Local-energy lower bounds in the M = 0⁺ sector of charges −3, −1, +4 with masses 4, 1, 6 in a plane

Particles 1, 2 and 3 have charges −3, −1, +4 and masses 4, 1, 6, and move in a continuous plane, with 1/r potentials. With ħ = 1,
H = p₁²/8 + p₂²/2 + p₃²/12 − 12/r₁ − 4/r₂ + 3/r₁₂,
where r₁ and r₂ are measured from particle 3 and p₃ = −p₁ − p₂.
The M = 0⁺ sector has angular momentum 0 and even parity under reflection. Its continuum starts at E∞ = −691.2, the 1s energy of the pair (1, 3), whose reduced mass is 2.4. Bound the bottom E₁ of its spectrum from below without knowing any higher level, with gaps relative to the binding energy B = E∞ − E₁.

Bounds and the final range are rounded outwards (lower ends down, upper ends up). Gaps come from the printed numbers.

Barta's inequality. Take φ = exp(−S), which needn't be normalizable. Writing ψ = φf gives ⟨H⟩ = ∫ |φ|² Σᵢ|∇ᵢf|²/(2mᵢ) + ⟨Hφ/φ⟩, so E₁ is at least the infimum of the local energy Hφ/φ = V + Σᵢ(ΔᵢS − |∇ᵢS|²)/(2mᵢ). The poles of the potential V cancel if S's slope in each distance is exactly that pair's reduced mass times its attraction, divided by ½ (in a plane), here 2.4 × 12/0.5, (6/7) × 4/0.5 and −0.8 × 3/0.5. That gives S₀ ≈ 57.6r₁ + (48/7)r₂ − 4.8r₁₂ and, with θᵢ the angle at particle i,
Hφ/φ ≈ −733.03 + 69.12 cos θ₁ + 32.91 cos θ₂ − 65.83 cos θ₃.
This is least on a straight line, since a stationary triangle would need all three cosines' coefficients to share a strict sign. With particle 1, 2 or 3 in the middle it is −835.07, −762.65 or −565.17, so E₁ ≥ −836. Dropping the repulsion and p₃² gives −1184, which is worse. From above, 111 Hylleraas terms give E₁ ≤ −693.090, which sets the scale B ≈ 1.890.

Cubic corrections. Take S = S₀ + P/(ℓ² + r₁² + r₂²) with ℓ = 0.03, where the cubic P leaves those slopes unchanged wherever two particles meet. Hφ/φ is concave in P, so the best P solves a convex problem. Its terms were dropped one at a time, always the one least missed on a sample of triangles. The table admits them in the reverse order, and gives the best bound so far:
term added | E₁ ≥ | gap/B
r₂(r₁² − r₁₂²) | −836 | 76
r₁₂² | −806 | 60
r₁³ | −743.7 | 27
[r₁r₂(r₁ + r₂ − r₁₂) + r₁₂(r₁² + r₂²)/2] | −722.8 | 16
r₁(r₂² − r₁₂²) | −720.5 | 15
r₁₂³ | −720.3 | 14
r₂³ | −712.3 | 10
r₂² | −707.5 | 7.6
r₁² | −703.5 | 5.5
r₁₂(r₁² − r₂²) | −703.3 | 5.4
With all the terms, ℓ = 0.01 gives −711.8, ℓ = 0.06 gives −707.5, ℓ = 0.1 gives −716.8 and ℓ = 0.3 gives −750.5.

Certificates. Clearing denominators turns Hφ/φ − E into a polynomial of degree 11, and its Bernstein coefficients are checked to be nonnegative on boxes of size and shape that cover all triangles, however large. With P's coefficients rounded, which can cost a little,
P = 0.085r₁₂² − 4r₁³ − 2.5r₂(r₁² − r₁₂²) proves E₁ ≥ −745.5;
P = 0.045r₁₂² − 5.9r₁³ − 2.9r₂(r₁² − r₁₂²) + 1.5[r₁r₂(r₁ + r₂ − r₁₂) + r₁₂(r₁² + r₂²)/2] proves E₁ ≥ −723.2;
P = 0.144r₁² + 0.0593r₂² + 0.0163r₁₂² − 7.43r₁³ − 2.23r₂³ − 1.2r₁₂³ − 1.9r₁(r₂² − r₁₂²) − 4.21r₂(r₁² − r₁₂²) + 3.76[r₁r₂(r₁ + r₂ − r₁₂) + r₁₂(r₁² + r₂²)/2] proves E₁ ≥ −703.9. On a few triangles, the local energy of S₀ compares as follows with that for the last P, whose three parts use the unrounded slopes:
r₁, r₂, r₁₂ | Hφ/φ for S₀ | S's three slopes | V | terms linear in S | quadratic term | Hφ/φ
0.01, 0.02, 0.01 | −835 | 58.0, 7.06, −3.22 | −1100 | 1250 | −829 | −679
0.01, 0.05, 0.06 | −565 | 57.2, 5.27, 0.784 | −1230 | 1209 | −663 | −684
0.02, 0.01, 0.01 | −763 | 55.5, 7.52, −3.55 | −700.00 | 795.31 | −728.75 | −633.44
0.02, 0.1, 0.1 | −700 | 56.7, 3.58, 1.49 | −610 | 604 | −690 | −696
0.03, 0.04, 0.05 | −665 | 53.5, 7.05, −0.283 | −440 | 404 | −621 | −657
0.04, 0.05, 0.01 | −835 | 53.9, 6.98, −3.62 | −80 | 153 | −729 | −656
0.05, 0.02, 0.04 | −722 | 50.4, 8.72, −1.75 | −365.0 | 455.3 | −606.7 | −516.4
0.06, 0.08, 0.1 | −665 | 51.3, 6.77, 0.537 | −220 | 185 | −582 | −617

What holds the cubic bound down at ℓ = 0.03. The dual optimum (uncertified) is a distribution over the triangles where Hφ/φ is least. Each row merges nearby triangles and shows the heaviest:
weight | r₁, r₂, r₁₂
53% | infinitely large, as ≈ 0 : 1.00 : 1.00 (flat)
29% | 0.0174, 0.0590, 0.0696
7% | 0.0062, 0.0465, 0.0403 (flat)
4% | infinitely large, as 1.00 : 1.00 : ≈ 0 (flat)
4% | 0.0134, 0.0134, ≈ 0 (flat)
1% | infinitely large, as 0.60 : 1.00 : 0.40 (flat)
2% | all others

Higher degrees. Take S = S₀ + P/(ℓ² + r₁² + r₂²)ⁿ, with P of degree 2n + 1 and ℓ from a coarse scan:
n | coefficients | ℓ | E₁ ≥ | gap/B | seconds
1 | 10 | 0.03 | −703.3 | 5.4 | 0.9
2 | 40 | 0.03 | −694.037 | 0.50 | 10
3 | 98 | 0.03 | −693.309 | 0.12 | 60
So −693.309 ≤ E₁ ≤ −693.090. The binding energy lies between 1.890 and 2.109.